Zero-point isotope shift between ¹⁰B¹²⁷I and ¹¹B¹²⁷I

The ¹Σ⁺ state of ¹⁰B¹²⁷I, not rotating, is modelled in cm⁻¹ on the whole line by

H = −3.56019 d²/dx² + V, V = 25620y² + 300y³ + 3000y⁴ − 500y⁵, y = 1 − e⁻ˣ < 1.

Here x = 1.4(r − 2.141) for a bond length r in Å, and the reduced mass 9.28068 u gives the kinetic coefficient K = 3.56019. V was fitted to CCSD(T)/def2-TZVPP energies from 1.88 to 2.58 Å (rms error 5 cm⁻¹ about its unrounded minimum) and made to keep a single well outside that range; the rounded numbers define H.

For ¹¹B¹²⁷I (reduced mass 10.1305 u) V is the same and K = 3.26153. With E(K) the lowest eigenvalue, bound Δ = E(3.56019) − E(3.26153), and the rms spread of r in ¹⁰B¹²⁷I. All claims are about this model, not about experiment.

Bounds, including derived ones and any figure marked "at least", are rounded outwards (lower ones down, upper ones up). Percentages of Δ come from the printed bounds, and ⟨V⟩ is the printed upper bound less the kinetic energy.

Sturm's theorem gives V ≥ 25650(y + 3.6×10⁻⁵)² − 0.12, a Morse curve, so at each K used below

E(K) ≥ 1.000036√(25650K) − K/4 − 0.12.

This is 301.190 for ¹⁰B¹²⁷I and 288.312 for ¹¹B¹²⁷I. The state exp(−px − be⁻ˣ) has kinetic energy Kp/2. For ¹⁰B¹²⁷I, p = 84.5 and b = 85 give 150.418028 and ⟨V⟩ ≈ 151.026966, so E ≤ 301.444994, with energy variance 0.3930. For ¹¹B¹²⁷I, p = 88.3 and b = 88.8 give 143.996550 and ⟨V⟩ ≈ 144.550976, so E ≤ 288.547526, with energy variance 0.3383. From V ≥ 25700y² − 2, the next levels are at least 897.4 and 859.2. Temple's inequality subtracts 0.3930/595.96 and 0.3383/570.65, leaving the lower bounds 301.444333 and 288.546932.

Subtracting gives 12.64 ≤ Δ ≤ 13.14 with the Morse bound. But H is linear in K, so E(K) is concave, and the slope Δ/0.29866 lies between those of chords reaching a distance h further out on either side, to fictitious masses. Errors in E are then multiplied by 0.29866/h, while curvature costs more as h grows. With h = 0.5, the Morse formula gives E(4.06019) ≥ 321.589 and E(2.76153) ≥ 265.344, so

(321.589 − 301.444994)/0.5 ≤ Δ/0.29866 ≤ (288.547526 − 265.344)/0.5, or 12.0 ≤ Δ ≤ 13.9.

The table repeats this with three grades of bound on E, each also calculated at the fictitious masses. The last multiplies the trial state by a sextic in y (6 ms per mass), which gives [301.4446894, 301.4446895] and [288.5472474, 288.5472475] for the two real ones.

Δ from | Morse | Temple | Temple, 7 functions
subtraction | [12.64, 13.14] | [12.8968, 12.8981] | [12.8974419, 12.8974421]
h = 2 | [11.1, 16.3] | [11.2, 16.3] | [11.2, 16.3]
h = 0.5 | [12.0, 13.9] | [12.2, 13.8] | [12.2, 13.8]
h = 0.1 | [11.7, 14.0] | [12.53, 13.30] | [12.53, 13.30]
h = 0.03 | [10.0, 15.6] | [12.58, 13.23] | [12.59, 13.22]
h = 0.007 | [1, 24] | [12.57, 13.22] | [12.61, 13.20]

With the Morse bound, subtraction (3.9% of Δ) beats the best chords (15%, at h = 0.5). With Temple's, subtraction (0.010% of Δ) beats the best chords (5.0%, at h = 0.03). With 7 functions, subtraction (1.6×10⁻⁶% of Δ) beats the best chords (4.6%, at h = 0.007). The table's best ends give 12.8974419 ≤ Δ ≤ 12.8974421 cm⁻¹. The harmonic rule √25620·(√3.56019 − √3.26153) = 12.9452 is too high by at least 0.047; less the Morse term 0.29866/4 it is 12.8705, too low by at least 0.026.

The slope dE/dK is ⟨−d²/dx²⟩. Chords to K = 3.56019 ± 0.004, with 11 functions, put it between 42.2435 and 42.2674, so Heisenberg's inequality gives Var x ≥ 1/(4·42.2674). In the other direction, the sum rule Σₙ(Eₙ − E₀)|x₀ₙ|² = 3.56019 gives Var x ≤ 3.56019/(E₁ − E₀). From V ≥ 25800y² − 5, E₂ ≥ 1488, and Lehmann's method with 10 functions proves E₁ − E₀ ≥ 598.259. Dividing by the scale 1.4 Å⁻¹, the rms spread of r in ¹⁰B¹²⁷I lies in [5.493, 5.511] pm. A grid solution has 5.502 pm, with 0.58% of the sum rule beyond n = 1 (both uncertified). The harmonic value 5.48379 pm is too low by at least 0.0092 pm.

Gaps and ratios use the printed bounds unless stated. Intermediate decimals and uncertified values are each rounded from full precision.